Adsorbed layer on the square lattice, with V₁, V₂, V₄ and V₅

The infinite square lattice consists of the integer points (x, y), with metric R² = x² + y². Each site has an occupation n = 0 or 1, and H = Σ V nᵢnⱼ, counting each pair once, with couplings labelled by symmetry class. The particles model adatoms on the hollow sites of an fcc(100) face, ignoring any lower symmetry of the substrate.

class | R² | example | pairs per site
1 | 1 | (0,0) to (1,0) | 2
2 | 2 | (0,0) to (1,1) | 2
4 | 5 | (0,0) to (2,1) | 4
5 | 8 | (0,0) to (2,2) | 2

Bound the least energy per site E₀ at each coverage θ from 0 to 1/2, for (V₁, V₂, V₄, V₅) = (6, 4, 1, 1), (8, 6, 4, 1), (5, 3, 1, 4), (20, −4, 7, 10) and (4, 2, 1, 1).

With spatial averages θ = ⟨n⟩ and P = ⟨nᵢnⱼ⟩, the energy per site is E = 2V₁P₁ + 2V₂P₂ + 4V₄P₄ + 2V₅P₅. An inequality that holds in every state of a small cluster can be averaged over all the cluster's symmetry images. That makes it a linear constraint on these moments in any configuration, periodic or not. Below, a, b, c, … are the values on a cluster's sites, in order, and brackets give the classes of their pairs. Coexisting domains of two structures attain the chord between their points (θ, E). Kanamori's method proves a chord to be E₀ by writing E minus the chord as a sum of nonnegative terms.

For (6, 4, 1, 1), E = 12P₁ + 8P₂ + 4P₄ + 2P₅. A search of periodic cells suggests these structures, with moments (θ, P₁, P₂, P₄, P₅):
I: the empty lattice; (0, 0, 0, 0, 0); E = 0
II: particles only where 3x + y ≡ 0 mod 6 (6-site cell); (1/6, 0, 0, 0, 0); E = 0
III: particles only at (0,0), with periods (2,0), (0,2) (4-site 2×2 cell); (1/4, 0, 0, 0, 1/4); E = 1/2
IV: particles only where 3x + y ≡ 0, 2 mod 6 (6-site cell); (1/3, 0, 1/6, 0, 1/6); E = 5/3
V: particles only where 5x + y ≡ 0, 1, 3, 8 mod 10 (10-site cell); (2/5, 3/20, 0, 3/20, 1/5); E = 14/5
VI: particles only where x + y ≡ 0 mod 2 (2-site √2×√2 cell); (1/2, 0, 1/2, 0, 1/2); E = 5

Chord I–II is exact, as E = 12P₁ + 8P₂ + 4P₄ + 2P₅ ≥ 0.
On the 8-site cluster a (0,0), b (1,0), c (2,0), d (0,1), e (1,1), f (2,1), g (0,2), k (1,2), add these lines, whose means follow the arrows:
  a − (b + c + d + e + f + g + k) → −6θ
  bc + be + cf + de + dg + ef + ek + gk → 8P₁
  bd + bf + ce + dk + eg + fk → 6P₂
  bg + cd + ck + fg → 4P₄
  2cg → 2P₅
  bk + df − (ac + ag) → 0, in a further class 3, with R² = 4
Over 2⁸ states the least sum is −1, so L₁ = 1 − 6θ + 8P₁ + 6P₂ + 4P₄ + 2P₅ ≥ 0.
Chord II–III is exact, as E − (6θ − 1) = L₁ + 4P₁ + 2P₂ ≥ 0.
On the square a (0,0), b (1,0), c (0,1), d (1,1) [ab, ac, bd, cd in class 1; ad, bc in 2], the integer N = a+b+c+d has ⟨N⟩ = 4θ and ⟨N²⟩ = 4θ + 8P₁ + 4P₂, so (N−1)(N−2) ≥ 0 gives L₂ = 1 − 4θ + 4P₁ + 2P₂ ≥ 0.
On a (1,0), b (2,0), c (0,1), d (1,1), e (0,2) [ab, ad, cd, ce in 1; ac, bd, de in 2; ae, bc in 4; be in 5], N = a+b+c+d+e has ⟨N⟩ = 5θ and ⟨N²⟩ = 5θ + 8P₁ + 6P₂ + 4P₄ + 2P₅, so (N−1)(N−2) ≥ 0 gives L₃ = 1 − 5θ + 4P₁ + 3P₂ + 2P₄ + P₅ ≥ 0.
Chord III–IV is exact, as E − (14θ − 3) = L₂ + 2L₃ ≥ 0.
On the sites of L₁, add:
  a − 2(b + c + d + e + f + g + k) → −13θ
  bc + be + cf + de + dg + ef + ek + gk → 8P₁
  bd + bf + ce + dk + eg + fk → 6P₂
  bg + cd + ck + fg → 4P₄
  2cg → 2P₅
  bk + df − (ac + ag) → 0, in class 3
Over 2⁸ states the least sum is −3, so L₄ = 3 − 13θ + 8P₁ + 6P₂ + 4P₄ + 2P₅ ≥ 0.
Chord IV–V is exact, as E − (17θ − 4) = L₂ + L₄ ≥ 0.
On the sites of L₁, add:
  a − 3(b + c + d + f + g + k) − 5e → −22θ
  2(be + de + ef + ek) + bc + cf + dg + gk → 12P₁
  2(ce + eg) + bd + bf + dk + fk → 8P₂
  bg + cd + ck + fg → 4P₄
  2cg → 2P₅
  bk + df − (ac + ag) → 0, in class 3
Over 2⁸ states the least sum is −6, so L₅ = 3 − 11θ + 6P₁ + 4P₂ + 2P₄ + P₅ ≥ 0.
Chord V–VI is exact, as E − (22θ − 6) = 2L₅ ≥ 0.

So at chemical potential μ the ground state has θ = 1/6 for 0 < μ < 6, θ = 1/4 for 6 < μ < 14, θ = 1/3 for 14 < μ < 17 and θ = 2/5 for 17 < μ < 22. A linear program at fixed θ also bounds E₀, starting from the range that the one-site moment leaves each term alone (Fréchet's inequalities). The table gives its bound at the θ of II, III, IV, V and VI as larger clusters are admitted, and the worst gap there, relative to the 3/2 by which VI beats a random arrangement with the same θ, which has E = 13/2.

θ | 1/6 | 1/4 | 1/3 | 2/5 | 1/2 | gap
each term alone (Fréchet) | 0 | 0 | 0 | 0 | 0 | 333%
plus L on ≤ 4 sites | 0 | 0 | 1 | 9/5 | 3 | 133%
plus L on ≤ 5 sites | 0 | 1/2 | 5/3 | 13/5 | 4 | 67%
plus L on ≤ 8 sites | 0 | 1/2 | 5/3 | 14/5 | 5 | 0

For (8, 6, 4, 1), E = 16P₁ + 12P₂ + 16P₄ + 2P₅. The candidates are:
I: θ = 0, E = 0
II: θ = 1/6, E = 0
III: θ = 1/4, E = 1/2
IV: θ = 1/3, E = 7/3
VI: θ = 1/2, E = 7

Chord I–II is exact, as E = 16P₁ + 12P₂ + 16P₄ + 2P₅ ≥ 0.
Chord II–III is exact, as E − (6θ − 1) = L₁ + 8P₁ + 6P₂ + 12P₄ ≥ 0.
On a (−1,−1), b (0,0), c (1,0), d (0,1) [bc, bd in 1; ab, cd in 2; ac, ad in 4], N = a+b+c+d has ⟨N⟩ = 4θ and ⟨N²⟩ = 4θ + 4P₁ + 4P₂ + 4P₄, so (N−1)(N−2) ≥ 0 gives L₆ = 1 − 4θ + 2P₁ + 2P₂ + 2P₄ ≥ 0.
Chord III–IV is exact, as E − (22θ − 5) = L₂ + 2L₃ + 2L₆ + 8P₄ ≥ 0.
On a (0,0), b (1,0), c (0,1), d (2,2) [ab, ac in 1; bc in 2; bd, cd in 4; ad in 5], N = a+b+c+d has ⟨N⟩ = 4θ and ⟨N²⟩ = 4θ + 4P₁ + 2P₂ + 4P₄ + 2P₅, so (N−1)(N−2) ≥ 0 gives L₇ = 1 − 4θ + 2P₁ + P₂ + 2P₄ + P₅ ≥ 0.
Chord IV–VI is exact, as E − (28θ − 7) = L₂ + 4L₆ + 2L₇ + 4P₄ ≥ 0.
So θ = 1/6 for 0 < μ < 6, θ = 1/4 for 6 < μ < 22 and θ = 1/3 for 22 < μ < 28. At θ = 1/2 the linear program's bound, with Fréchet's inequalities always kept, drops from 7 to 19/3 without L₆. No other single L matters there.

For (5, 3, 1, 4), E = 10P₁ + 6P₂ + 4P₄ + 8P₅. The candidates are:
I: θ = 0, E = 0
II: θ = 1/6, E = 0
VII: particles only where 2x + y ≡ 0 mod 4 (4-site cell); (1/4, 0, 0, 1/8, 0); E = 1/2
VIII: particles only where 3x + 2y ≡ 0, 1 mod 6 (6-site cell); (1/3, 0, 1/6, 1/12, 0); E = 4/3
IX: particles only where 3x + 2y ≡ 0, 1, 4, 7, 8 mod 12 (12-site cell); (5/12, 1/12, 1/6, 5/24, 0); E = 8/3
X: particles only where 2x + y ≡ 0, 1 mod 4 (4-site cell); (1/2, 1/8, 1/4, 3/8, 0); E = 17/4

Chord I–II is exact, as E = 10P₁ + 6P₂ + 4P₄ + 8P₅ ≥ 0.
Chord II–VII is exact, as E − (6θ − 1) = L₁ + 2P₁ + 6P₅ ≥ 0.
Chord VII–VIII is exact, as E − (10θ − 2) = 2L₃ + 2P₁ + 6P₅ ≥ 0.
On the sites of L₁, add:
  a − 3(b + d + e + f + k) − 5(c + g) → −24θ
  2(bc + cf + dg + gk) + be + de + ef + ek → 12P₁
  2(ce + eg) + bd + bf + dk + fk → 8P₂
  2(bg + cd + ck + fg) → 8P₄
  5cg → 5P₅
  bk + df − (ac + ag) → 0, in class 3
Over 2⁸ states the least sum is −6, so L₈ = 6 − 24θ + 12P₁ + 8P₂ + 8P₄ + 5P₅ ≥ 0.
Chord VIII–IX is exact, as E − (16θ − 4) = L₂ + (1/2)L₈ + (11/2)P₅ ≥ 0.
On (−3,0), (1,0), (0,2) [bc in 4; ac in a further class 8, with R² = 13; ab in a further class 9, with R² = 16], (b+c−a)(b+c−a−1) ≥ 0 gives θ + P₄ − P₈ − P₉ ≥ 0. On the parallelogram a (−1,0), b (0,0), c (1,2), d (2,2) [ab, cd in 1; bc in 4; ac, bd in 5; ad in 8], N = a+b+c+d has ⟨N⟩ = 4θ and ⟨N²⟩ = 4θ + 4P₁ + 2P₄ + 4P₅ + 2P₈, so (N−1)(N−2) ≥ 0 gives 1 − 4θ + 2P₁ + P₄ + 2P₅ + P₈ ≥ 0. On the square a (0,−2), b (−2,0), c (2,0), d (0,2) [ab, ac, bd, cd in 5; ad, bc in 9], N = a+b+c+d has ⟨N⟩ = 4θ and ⟨N²⟩ = 4θ + 8P₅ + 4P₉, so (N−1)(N−2) ≥ 0 gives 1 − 4θ + 4P₅ + 2P₉ ≥ 0. Adding these three with weights 2, 2 and 1 cancels P₈ and P₉ and leaves L₉ = 3 − 10θ + 4P₁ + 4P₄ + 8P₅ ≥ 0.
Chord IX–X is exact, as E − (19θ − 21/4) = (3/2)L₅ + (1/4)L₉ + (9/2)P₅ ≥ 0.
So θ = 1/6 for 0 < μ < 6, θ = 1/4 for 6 < μ < 10, θ = 1/3 for 10 < μ < 16 and θ = 5/12 for 16 < μ < 19. At θ = 1/2 the linear program's bound drops from 17/4 to 4 without L₅ and 4 without L₉. No other single L matters there.

For (20, −4, 7, 10), E = 40P₁ − 8P₂ + 28P₄ + 20P₅. The candidates are:
I: θ = 0, E = 0
XI: particles only where 4x + y ≡ 0, 3 mod 8 (8-site cell); (1/4, 0, 1/8, 0, 0); E = −1
VIII: θ = 1/3, E = 1
VI: θ = 1/2, E = 6

On (0,0), (1,1), (2,2) [ab, bc in 2; ac in 5], (a−b+c)(a−b+c−1) ≥ 0 gives L₁₀ = θ − 2P₂ + P₅ ≥ 0.
Chord I–XI is exact, as E + 4θ = 4L₁₀ + 40P₁ + 28P₄ + 16P₅ ≥ 0.
On a (0,−1), b (1,−1), c (−1,0), d (2,0), e (−1,1), f (2,1), g (0,2), k (1,2), add:
  −(a + b + c + d + e + f + g + k) → −8θ
  ab + ce + df + gk → 4P₁
  ad + ae + bc + bf + cg + dk + ek + fg → 8P₄
  af + be + ck + dg → 4P₅
Over 2⁸ states the least sum is −2, so L₁₁ = 1 − 4θ + 2P₁ + 4P₄ + 2P₅ ≥ 0.
Chord XI–VIII is exact, as E − (24θ − 7) = 4L₁₀ + 7L₁₁ + 26P₁ + 2P₅ ≥ 0.
Chord VIII–VI is exact, as E − (30θ − 9) = 2L₂ + 6L₁₀ + 7L₁₁ + 18P₁ ≥ 0.
So θ = 1/4 for −4 < μ < 24 and θ = 1/3 for 24 < μ < 30. At θ = 1/2 the linear program's bound drops from 6 to 4 without L₁₀. No other single L matters there.

For (4, 2, 1, 1), E = 8P₁ + 4P₂ + 4P₄ + 2P₅. The candidates are:
I: θ = 0, E = 0
II: θ = 1/6, E = 0
IV: θ = 1/3, E = 1
VI: θ = 1/2, E = 3

Chord I–II is exact, as E = 8P₁ + 4P₂ + 4P₄ + 2P₅ ≥ 0.
On a (−1,−1), b (2,−1), c (−1,0), d (0,0), e (1,0), f (2,0), g (−1,1), k (0,1), l (1,1), m (2,1), o (0,2), p (1,2), add:
  −(a + b + c + d + e + f + o + p) − 2(k + l) → −12θ
  2kl + ac + bf + cd + cg + de + dk + ef + el + fm + gk + ko + lm + lp + op → 16P₁
  ad + be + ck + dl + ek + fl + kp + lo → 8P₂
  ae + ak + bd + bl + cl + co + fk + fp + gp + mo → 10P₄
  al + bk + cp + fo → 4P₅
  ab − gm → 0, in a further class 6, with R² = 9
Over 2¹² states the least sum is −2, so L₁₂ = 1 − 6θ + 8P₁ + 4P₂ + 5P₄ + 2P₅ ≥ 0.
On a (−1,−1), b (0,−1), c (1,−1), d (2,−1), e (−1,0), f (0,0), g (1,0), k (2,0), l (−1,1), m (0,1), o (1,1), p (2,1), r (−1,2), s (0,2), t (1,2), u (2,2), add:
  −(a + d + r + u) − 2(b + c + e + k + l + p + s + t) − 5(f + g + m + o) → −40θ
  4(fg + fm + go + mo) + 2(bf + cg + ef + gk + lm + ms + op + ot) + ab + ae + bc + cd + dk + el + kp + lr + pu + rs + st + tu → 44P₁
  3(fo + gm) + 2(bg + cf + em + fl + gp + ko + mt + os) + af + dg + mr + ou → 26P₂
  ag + am + bk + bl + bo + ce + cm + cp + df + do + eo + es + fp + fr + ft + gl + gs + gu + km + kt + lt + mu + or + ps → 24P₄
  2(bp + cl + et + ks) + ao + dm + fu + gr → 12P₅
Over 2¹⁶ states the least sum is −7, so L₁₃ = 7 − 40θ + 44P₁ + 26P₂ + 24P₄ + 12P₅ ≥ 0.
On the sites of L₁₃, add:
  −(a + d + r + u) − 4(b + c + e + k + l + p + s + t) − 7(f + g + m + o) → −64θ
  5(fg + fm + go + mo) + 4(bf + cg + ef + gk + lm + ms + op + ot) + 3(bc + el + kp + st) + 2(ab + ae + cd + dk + lr + pu + rs + tu) → 80P₁
  5(fo + gm) + 2(af + be + bg + cf + ck + dg + em + fl + gp + ko + ls + mr + mt + os + ou + pt) → 42P₂
  2(bk + bl + bo + ce + cm + cp + eo + es + fp + ft + gl + gs + km + kt + lt + ps) + ag + am + df + do + fr + gu + mu + or → 40P₄
  5(bp + cl + et + ks) + 2(ao + dm + fu + gr) → 28P₅
  2(bt + cs + ep + kl) − (ak + as + br + cu + de + dt + lu + pr) → 0, in a further class 7, with R² = 10
Over 2¹⁶ states the least sum is −11, so L₁₄ = 11 − 64θ + 80P₁ + 42P₂ + 40P₄ + 28P₅ ≥ 0.
On a cluster of 16 sites, optimized weights (not listed), checked on all 2¹⁶ states, give L₁₅ = 3 − 18θ + 23P₁ + 13P₂ + 12P₄ + 6P₅ ≥ 0.
Chord II–IV is not proved: E − (6θ − 37/36) = (2/9)L₁₂ + (5/72)L₁₃ + (1/72)L₁₄ + (1/18)L₁₅ + (7/9)P₁ ≥ 0 falls 1/36 short, at moments (1/4, 0, 1/12, 1/36, 1/72) for which no structure was found.
Chord IV–VI is exact, as E − (12θ − 3) = L₂ + 2L₇ ≥ 0.

The searches whose results were kept took 3 s.